Necessary and sufficient conditions for the well r²e^(−r) to bind in two dimensions

In the continuum in two dimensions, H = −∇² − g v(r) (ħ = 1, mass ½), with v(r) = r²e^(−r). For angular momenta m = 1, 2, 3, 4, 5, 7 and 10, bound the coupling at which the first bound state appears.

Bounds and their coefficients are rounded outwards (lower bounds down, sufficient couplings up). The table of lower bounds and the errors come from the printed numbers.

With t = ln r and λ = m, a sector binds exactly when some w(t), which stands for the radial function, has ∫(w′² + λ²w²) dt < g∫q w² dt, where q = r²v. Hölder's inequality and the sharp Sobolev inequality on the line then require g^p I(p) ≥ C(2λ)^(2p−1), with I(p) = ∫q^p dt and C = p^p Γ(p)²/((p − 1)^(p−1) Γ(2p)) (Glaser–Martin–Grosse–Thirring). p = 1 is Bargmann's condition.

I(1) = ∫ r³e^(−r) dr = 6, so g ≥ λ/3
I(5/4) = ∫ r⁴e^(−5r/4) dr = 7.86432, so g ≥ 0.49526λ^(6/5)
I(3/2) = ∫ r⁵e^(−3r/2) dr = 2560/243 ≈ 10.5350, so g ≥ 0.53140λ^(4/3)
I(2) = ∫ r⁷e^(−2r) dr = 315/16 = 19.6875, so g ≥ 0.52048λ^(3/2)
I(3) = ∫ r¹¹e^(−3r) dr = 492800/6561 ≈ 75.1105, so g ≥ 0.45766λ^(5/3)
I(4) = ∫ r¹⁵e^(−4r) dr = 638512875/2097152 ≈ 304.467, so g ≥ 0.41077λ^(7/4)
I(6) = ∫ r²³e^(−6r) dr = 2505147019375/459165024 ≈ 5455.88, so g ≥ 0.35559λ^(11/6)
p → ∞ is Hardy's bound. q peaks at r ≈ 4.00, where dq/dr = r³(4 − r)e^(−r) vanishes, and q ≤ 4.6889 gives g ≥ 0.21326λ².

The resulting lower bounds on g are:
m | p = 1 | 5/4 | 3/2 | 2 | 3 | 4 | 6 | ∞
1 | 0.333 | 0.495 | 0.5314 | 0.520 | 0.457 | 0.410 | 0.355 | 0.213
2 | 0.666 | 1.13 | 1.33 | 1.472 | 1.452 | 1.38 | 1.26 | 0.853
3 | 1.00 | 1.85 | 2.29 | 2.70 | 2.8559 | 2.809 | 2.66 | 1.91
4 | 1.33 | 2.61 | 3.37 | 4.16 | 4.612 | 4.647 | 4.51 | 3.41
5 | 1.66 | 3.41 | 4.54 | 5.81 | 6.69 | 6.867 | 6.798 | 5.33
7 | 2.33 | 5.11 | 7.11 | 9.63 | 11.72 | 12.37 | 12.597 | 10.4
10 | 3.33 | 7.84 | 11.4 | 16.4 | 21.2 | 23.0 | 24.22 | 21.3

Any trial w gives a sufficient coupling, the left side's integral over the right's. Calogero's has a kink at r = R, and the Sobolev optimizers are smooth.
m = 1: min(r/R, R/r) with R = 3.8 gives 2/3.0833, or 0.649. √sech(2 ln(r/3.7)) gives (3π/4)/4.37672, or 0.5384.
m = 2: min(r/R, R/r)² with R = 3.9 gives 4/1.9763, or 2.03. sech(2 ln(r/3.8)) gives (16/3)/3.56453, or 1.4963.
m = 3: min(r/R, R/r)³ with R = 3.9 gives 6/1.4279, or 4.21. sech²(3 ln(r/3.8)/2) gives (48/5)/3.35424, or 2.8621.
m = 4: min(r/R, R/r)⁴ with R = 4 gives 8/1.1093, or 7.22. sech³(4 ln(r/3.9)/3) gives (512/35)/3.13539, or 4.6657.
m = 5: min(r/R, R/r)⁵ with R = 4 gives 10/0.90387, or 11.07. sech³(5 ln(r/3.9)/3) gives (128/7)/2.65417, or 6.8895.
m = 7: min(r/R, R/r)⁷ with R = 4 gives 14/0.65688, or 21.4. sech⁵(7 ln(r/3.9)/5) gives (1024/33)/2.46080, or 12.6099.
m = 10: min(r/R, R/r)¹⁰ with R = 4 gives 20/0.46432, or 43.1. sech⁸(5 ln(r/3.9)/4) gives (131072/2431)/2.207627, or 24.424.

A validated node count gives the true thresholds, and relative errors are measured from the middle of its interval. The table has them for the better upper bound and for the best finite p above. Its last columns share out the latter's loss, unless that is negligible, between the two inequalities, in the true state (uncertified).
m | between | upper bound's error | p | its error | Hölder's share | Sobolev's
1 | 0.53594 and 0.53595 | 0.46% | 3/2 | 0.85% | 67% | 33%
2 | 1.48711 and 1.48712 | 0.62% | 2 | 1.0% | 62% | 38%
3 | 2.86032 and 2.86033 | 0.062% | 3 | 0.15% | 78% | 22%
4 | 4.65799 and 4.65800 | 0.17% | 4 | 0.24% | 64% | 36%
5 | 6.88112 and 6.88113 | 0.12% | 4 | 0.21% | 62% | 38%
7 | 12.60542 and 12.60543 | 0.036% | 6 | 0.067% | 66% | 34%
10 | 24.3891 and 24.3892 | 0.14% | 6 | 0.69% | 53% | 47%